Second-order bounds on the electron repulsion of cis-HNPH

HNPH is a chain H–N–P–H′ with dihedral angle τ (0° is cis), with z pointing from N to P and H in the yz plane on the +y side. It has N–H = 1.03 Å, N–P = 1.58 Å, P–H′ = 1.47 Å, ∠HNP = 117°, ∠H′PN = 106° and τ = 0°. Ĥ is the Coulomb Hamiltonian of 8 electrons (16 more are frozen) in 8 orbitals: 8a′² 9a′² 2a″² 10a′² of Hartree–Fock (RHF) in cc-pVDZ, and the 4 virtual combinations closest to the STO-3G space. Its rounded integrals define a finite-basis problem, not the continuum one. Energies are in Eh, with totals counted from E(RHF) = −396.301 Eh. The Fock levels are 8a′ −0.628 (38% on N), 9a′ −0.467 (68% on N), 2a″ −0.419 (60% on N), 10a′ −0.391 (51% on P), 3a″ 0.152 (60% on P), 11a′ 0.386 (53% on P), 12a′ 0.519 (52% on P) and 13a′ 0.630. Percentages are uncertified weights of orbitals on atoms and, below, of vectors in excitations i → a of the RHF determinant (only the largest are listed).

ψ is the lowest of 924 ¹A′ states (in Cs), and A is the electron repulsion, Σ1/r_ij over pairs of the 8 active electrons (in Eh). Operators are projected on these states. Enclose ⟨A⟩ in ψ with a width quadratic in the error of the trial states φ: configuration interaction truncated by excitation rank. A sharp floor under the second level may be used. Bounds are rounded outwards. Widths are taken from the printed bounds; other table entries, intermediate steps and diagnostics use unrounded values.

As exceptions, shares of the width and ratios quoted in the text come from the printed numbers. The bound s on the sine of φ's angle to ψ is rounded up.

On the ¹A′ states, verified factorizations give A₋ = 8.78 ≤ A ≤ A₊ = 15.32. The second ¹A′ level (81% 2a″ → 3a″), rounded down, is β = 0.288. A verified Cholesky factorization of Ĥ − β plus a rank-one term proves that only ψ lies below it (this step needs the whole matrix, and is not timed below). Let E and a be the means in φ, r = (Ĥ − E)φ, σ = ‖r‖ and f = (A − a)φ. By Temple and Eckart, the sine of φ's angle to ψ is at most s = σ/√(σ² + (β − E)²).

For x ⊥ φ, subtracting [Ĥ, |x⟩⟨φ| − |φ⟩⟨x|] from A leaves ⟨A⟩ unchanged since ψ is an eigenstate (the hypervirial theorem). In φ, the mean becomes a′ = a − 2⟨r, x⟩ and the spread ρ = ‖f − Kx‖, where K is Ĥ − E projected off φ. Splitting ψ along and across φ then puts ⟨A⟩ between a′ ∓ 2sρ + s²(A∓ − a′ ∓ 2σ‖x‖), and solving Kx ≈ f removes the term linear in s.

CISDTQ5 has E = −0.0720 and σ = 0.009246, so s = 0.009246/√(0.009246² + 0.3600²) ≈ 0.0257. It has a = 9.99554, ‖f‖ = 0.7208 and ⟨r, f⟩ = 9.04×10⁻⁵. On f, K has mean 0.87657 and root mean square 0.91924, so the best multiple is x = (0.87657/0.91924²) f = 1.04 f, with ρ = 0.7208×√(1 − (0.87657/0.91924)²) ≈ 0.217. With x minimizing ρ among m vectors f, Kf, …:
m | ms | ρ | ‖x‖ | a′ | 2sρ | lower | upper
0 | – | 0.721 | 0 | 9.99554 | 0.0370 | 9.957 | 10.037
1 | 5 | 0.217 | 0.748 | 9.99536 | 0.0111 | 9.983 | 10.011
2 | 13 | 0.111 | 0.862 | 9.99545 | 0.00572 | 9.988 | 10.005
4 | 24 | 0.0455 | 0.944 | 9.99541 | 0.00234 | 9.9922 | 10.0013
8 | 38 | 0.00521 | 0.980 | 9.99541 | 0.000268 | 9.9943 | 9.9992
16 | 54 | 4.03×10⁻⁵ | 0.981 | 9.99541 | 2.07×10⁻⁶ | 9.9945 | 9.9990

At m = 8 the bounds are 9.99541 − 0.000268 − 0.000659×(1.215 + 0.018) and 9.99541 + 0.000268 + 0.000659×(5.325 + 0.018). The two terms in ρ are then 11% of the width, against 92% at m = 0. The last x is 42% 2a″ → 3a″, 13% 8a′ → 13a′ and 12% 8a′ → 11a′, and its largest contributions to a′ − a are −2.4×10⁻⁵ (8a′² 2a″² 10a′² → 3a″² 11a′² 13a′²), −2.2×10⁻⁵ (8a′² 9a′² 2a″² → 3a″² 12a′² 13a′²) and −1.3×10⁻⁵ (8a′ 9a′ 2a″² 10a′² → 3a″² 11a′² 12a′ 13a′).

Diagonalization gives 9.995411, from which these errors are counted. Each row uses the first m within 15% of its best width (before clipping to A's range), and the last column divides its width by 0.132, the distance from RHF's 10.127 to the uncertified true 9.995 (A₋ or A₊ marks a bound no better than that):
φ | dimension | σ | s | error of a | of the last a′ | width at m = 0 | m used | lower | upper | relative width
RHF | 1 | 0.300 | 0.722 | 0.13 | −0.056 | 5.4 | 2 | A₋ | 13.5 | 36
CISD | 87 | 0.0878 | 0.239 | 0.0073 | −0.00092 | 1.2 | 8 | 9.91 | 10.32 | 3.1
CISDT | 299 | 0.0772 | 0.212 | 0.0087 | −0.00084 | 0.92 | 8 | 9.93 | 10.25 | 2.4
CISDTQ | 625 | 0.0142 | 0.0395 | 0.00013 | −1.3×10⁻⁵ | 0.14 | 8 | 9.993 | 10.005 | 0.091
CISDTQ5 | 837 | 0.00925 | 0.0257 | 0.00013 | −6.1×10⁻⁶ | 0.080 | 8 | 9.9943 | 9.9992 | 0.037
CISDTQ56 | 913 | 0.000845 | 0.00235 | 7.4×10⁻⁷ | −1.5×10⁻⁸ | 0.0069 | 16 | 9.995404 | 9.995441 | 0.00028

From CISD to CISDTQ56, s falls 100-fold, the plain width 170-fold and the corrected one 11000-fold. The RHF value, 10.1269007, is first excluded by CISDTQ, and CISDTQ56 proves that correlation in this space lowers ⟨A⟩ by 0.131459 to 0.131497 Eh.

Changing N–P from 1.58 Å, with new orbitals, CISDTQ56 gives:
N–P | RHF | range | s | m | ρ | a′ | lower | upper
1.40 Å | 10.31 | [9.01, 15.19] | 0.0012 | 16 | 3.2×10⁻⁵ | 10.2031029 | 10.2031012 | 10.2031096
1.80 Å | 9.88 | [8.5, 15.42] | 0.0051 | 16 | 5.4×10⁻⁵ | 9.72121 | 9.72118 | 9.72137
2.10 Å | 9.46 | [8.16, 15.49] | 0.013 | 16 | 0.00022 | 9.3154 | 9.3152 | 9.3165
2.50 Å | 8.82 | [7.76, 15.83] | 0.031 | 16 | 0.0016 | 8.8634 | 8.8622 | 8.8699

So ⟨A⟩ falls at each step from 1.40 Å to 2.50 Å.